Energy bounds for the spin-½ Ising–XX chain with bonds from the substitution A → AAB, B → AA

An infinite chain has spins Sₙ of length ½ (ħ = 1). A bond of type A adds SᶻₙSᶻₙ₊₁ to H, and one of type B adds 0.75 (SˣₙSˣₙ₊₁ + SʸₙSʸₙ₊₁). The letters are those of the infinite word that A → AAB, B → AA generates. Bound the ground-state energy per site, e.

Bounds are rounded outwards (lower ones down, upper ones up). Gaps come from the printed bounds.

The word begins AABAABAAAABAABAAAABAABAA. The letter counts transform by [[2, 2], [1, 0]], with leading eigenvalue 1 + √3, so A and B have frequencies −1 + √3 and 2 − √3. Counting longer words in the substituted ones gives theirs likewise. Share each term equally among the windows of three spins that hold it. H is the sum of the windows' operators, so e is at least the mean of their lowest levels.

bonds | frequency | operator | lowest level
AA | −3 + 2√3 | 0.5 Sᶻ₁Sᶻ₂ + 0.5 Sᶻ₂Sᶻ₃ | −0.25
AB | 2 − √3 | 0.5 Sᶻ₁Sᶻ₂ + 0.375 (Sˣ₂Sˣ₃ + Sʸ₂Sʸ₃) | −√13/16 ≈ −0.2253
BA | 2 − √3 | 0.375 (Sˣ₁Sˣ₂ + Sʸ₁Sʸ₂) + 0.5 Sᶻ₂Sᶻ₃ | −√13/16 ≈ −0.2253

So e ≥ −0.2368.

On four spins equal shares give −0.2301. Shares may depend on the word, if they still add up along the chain. These optimized and rounded ones do better:

bonds | frequency | operator | lowest level
AAA | −5 + 3√3 | Sᶻ₂Sᶻ₃ | −0.25
AAB | 2 − √3 | 0.75 Sᶻ₂Sᶻ₃ + 0.25 (Sˣ₃Sˣ₄ + Sʸ₃Sʸ₄) | −√13/16 ≈ −0.2253
ABA | 2 − √3 | 0.25 Sᶻ₁Sᶻ₂ + 0.25 (Sˣ₂Sˣ₃ + Sʸ₂Sʸ₃) + 0.25 Sᶻ₃Sᶻ₄ | −√2/8 ≈ −0.1768
BAA | 2 − √3 | 0.25 (Sˣ₁Sˣ₂ + Sʸ₁Sʸ₂) + 0.75 Sᶻ₂Sᶻ₃ | −√13/16 ≈ −0.2253

So e ≥ −0.2172.

From above, cut the chain into blocks in symmetrized ground states, so that cut bonds average to zero. For example, open blocks have ground energies −0.250 for A, −0.375 for B, −0.750 for AAA, −0.701 for AAB and −0.625 for ABA. Optimized cuts give e ≤ −0.141 for blocks of up to 2 spins, −0.178 for 4, −0.188 for 6, −0.199 for 8, −0.201 for 10, −0.204 for 12 and −0.2068 for 14. With up to six, the main blocks are ABAAA (29% of the spins), AAAAB (29%) and AABAA (22%). After 7 substitutions A and B become blocks of 1224 and 896 spins that tile the chain with the frequencies of A and B. On them, matrix-product states of bond dimension 16 have energies of at most −264.87 and −193.74, so the mean energy over the mean length gives e ≤ −0.21636.

In the optimized lower bounds below, each window may pass to the next any operator on their common spins, which can beat the shares printed above. A gap is the distance to −0.21636, as a fraction of |e| ≈ 0.21636.

spins | words | equal shares | gap | optimized | gap | time
3 | 3 | −0.2368 | 9.4% | −0.2368 | 9.4% | 0.1 s
4 | 4 | −0.2301 | 6.4% | −0.21651 | 0.069% | 0.2 s
5 | 6 | −0.227 | 4.9% | −0.21651 | 0.069% | 0.4 s
6 | 7 | −0.2247 | 3.9% | −0.21651 | 0.069% | 0.9 s
7 | 8 | −0.2233 | 3.2% | −0.21651 | 0.069% | 9 s

Hence −0.21651 ≤ e ≤ −0.21636. The lower bound comes from the optimized windows of four spins in this table, by a separate certificate that is not printed.